The C1–C2 π bond order in cyclopentadienethione from density matrices under an energy cap

Cyclopentadienethione, C₅H₄S, is the planar ring C(S)–CH–CH–CH–CH, numbered 1 to 5 in that order, with S6 on C1. The ring atoms lie on a circle in the yz plane, with z pointing from its centre to C1 and numbers increasing from +z towards +y, and outside bonds are radial. Its bonds, and their symmetric copies, are C1–C2 = 1.48, C2–C3 = 1.36, C3–C4 = 1.48, C1–S6 = 1.63 and C–H = 1.09 Å. Ĥ is the Coulomb Hamiltonian of 6 π electrons (44 more are frozen) in 6 orbitals: π₁² π₂² π₃² of Hartree–Fock (RHF) in cc-pVDZ, and the 3 virtual π combinations closest to the STO-3G space. Its rounded integrals define a finite-basis problem, not the continuum one. Energies are in mEh, with totals counted from E(RHF) = −589.152 Eh. The Fock levels are π₁ −519 (23% on C1), π₂ −373 (51% on S6), π₃ −331 (33% each on C2 and C5), π₄ 67 (33% on S6), π₅ 330 (35% on C1) and π₆ 341 (33% each on C3 and C4). Percentages are uncertified weights of orbitals on atoms and, below, of vectors in excitations i → a of the RHF determinant (only the largest are listed).

ψ is the lowest of 95 ¹A₁ states (in C₂v), and A is the C1–C2 π bond order, ½(u†v + v†u) summed over spin, for their atomic p_x orbitals u and v, averaged over its C₂v images. Operators are projected on these states. Atomic orbitals are the valence STO-3G functions, projected on the active orbitals and Löwdin-orthogonalized. Enclose ⟨A⟩ in ψ by semidefinite programs over the 204 elements of the one- and two-electron density matrices, given the electron number N, the spin S and an upper bound U on the energy. Bounds are rounded outwards. Widths are taken from the printed bounds; other table entries, intermediate steps and diagnostics use unrounded values.

The one-electron matrix of A has the rounded eigenvalues −0.354, 0 (×4), 0.354. Filling the unrounded ones from either end with 3 pairs gives A₋ = −0.71 ≤ A ≤ A₊ = 0.71. Shell by shell, RHF gives 2×0.2000 (π₁) − 2×0.0553 (π₂) ≈ 0.289. Every state has ⟨O†O⟩ ≥ 0 for O ~ aa (D), a†a† (Q) and a†a (G), and ⟨O†O + OO†⟩ ≥ 0 for aaa (T1) and a†aa (T2). For O ~ a†a that keep its spin and spatial symmetry, the eigenstate ψ also obeys 7 Brillouin equations ⟨[Ĥ, O]⟩ = 0 (B) and, being the lowest, stability, ⟨[O†, [Ĥ, O]]⟩ ≥ 0 (St). So ⟨A⟩ lies between the extremes of A over all density matrices that pass these tests and have ⟨Ĥ⟩ ≤ U; no gap is needed. With U = −76.57, from full CI, verified dual solutions give these intervals, whose widths are in units of 0.00614, the distance from RHF's 0.28926 to the uncertified true 0.28312:
conditions | largest block | seconds | energy ≥ | ⟨A⟩ | width
D and occupations ≤ 2 | 13 | 0.24 | −911 | [−0.67, 0.71] | 220
DQ | 13 | 0.28 | −186 | [−0.12, 0.61] | 120
DQG | 20 | 0.52 | −83.6 | [0.20, 0.39] | 31
DQG + B | 20 | 0.55 | −83.6 | [0.252, 0.343] | 15
DQG + T1 + T2 | 112 | 7.5 | −76.72 | [0.271, 0.297] | 4.2
DQG + T1 + T2 + B | 112 | 6.5 | −76.72 | [0.277, 0.290] | 2.1

B removes 52% of the DQG width. It cannot raise the energy bound, since the relaxed set is closed under orbital rotations. T1 and T2 take the distance from that bound to U from 7.03 to 0.15, for which a square-root law predicts a width of 0.19×√(0.15/7.03) ≈ 0.028; it is 0.026. Keeping occupations between 0 and 2, DQG + B gives [0.24, 0.37] without D, [0.25, 0.36] without Q and [−0.11, 0.58] without G.

On states of this N and S, with the squares O†O sorted by O's spin, the DQG certificates read, with rounded multipliers, A − 0.20 ⪰ 0.00630(U − Ĥ) + squares, whose mean in ψ includes 48% from singlet G, 19% from triplet G and 13% from singlet D; and 0.39 − A ⪰ 0.00605(U − Ĥ) + squares, whose mean in ψ includes 36% from singlet G, 19% from triplet G and 15% from singlet D. DQG's extreme one-electron density matrices (uncertified) differ most in:
element | of A | at the minimum | in ψ | at the maximum
π₁–π₄ | 0.17 | −0.106 | 0.009 | 0.157
π₂–π₅ | 0.14 | −0.117 | −0.031 | 0.102
π₄ | 0.138 | 0.126 | 0.127 | 0.189
π₂ | −0.055 | 1.903 | 1.902 | 1.850
The minimum has |⟨[Ĥ, O]⟩| = 99 for the rotation of π₁ into π₄, and a violated doublet T2 condition, led by a†(π₆) a(π₅) a(π₂). The maximum has |⟨[Ĥ, O]⟩| = 94 for the rotation of π₁ into π₄, and a violated doublet T2 condition, led by a†(π₆) a(π₅) a(π₁).

Looser caps give these intervals, beside the extremes over genuine states under the same cap:
cap U | all ¹A₁ states (uncertified) | DQG | DQG + B | DQG + B + St
none | – | [−0.71, 0.71] | [−0.71, 0.71] | [−0.07, 0.67]
0 (RHF) | [−0.01, 0.56] | [−0.02, 0.58] | [0.11, 0.50] | [0.13, 0.50]
−71.5 (CISD) | [0.21, 0.36] | [0.18, 0.41] | [0.23, 0.36] | [0.23, 0.36]
−76.57 (full CI) | [0.2812, 0.2850] | [0.20, 0.39] | [0.252, 0.343] | [0.252, 0.343]

Under the RHF cap, DQG + B gives a narrower interval than perfect knowledge of which density matrices belong to states would. With no cap, B and St leave 52% of DQG's interval, and B alone 100%.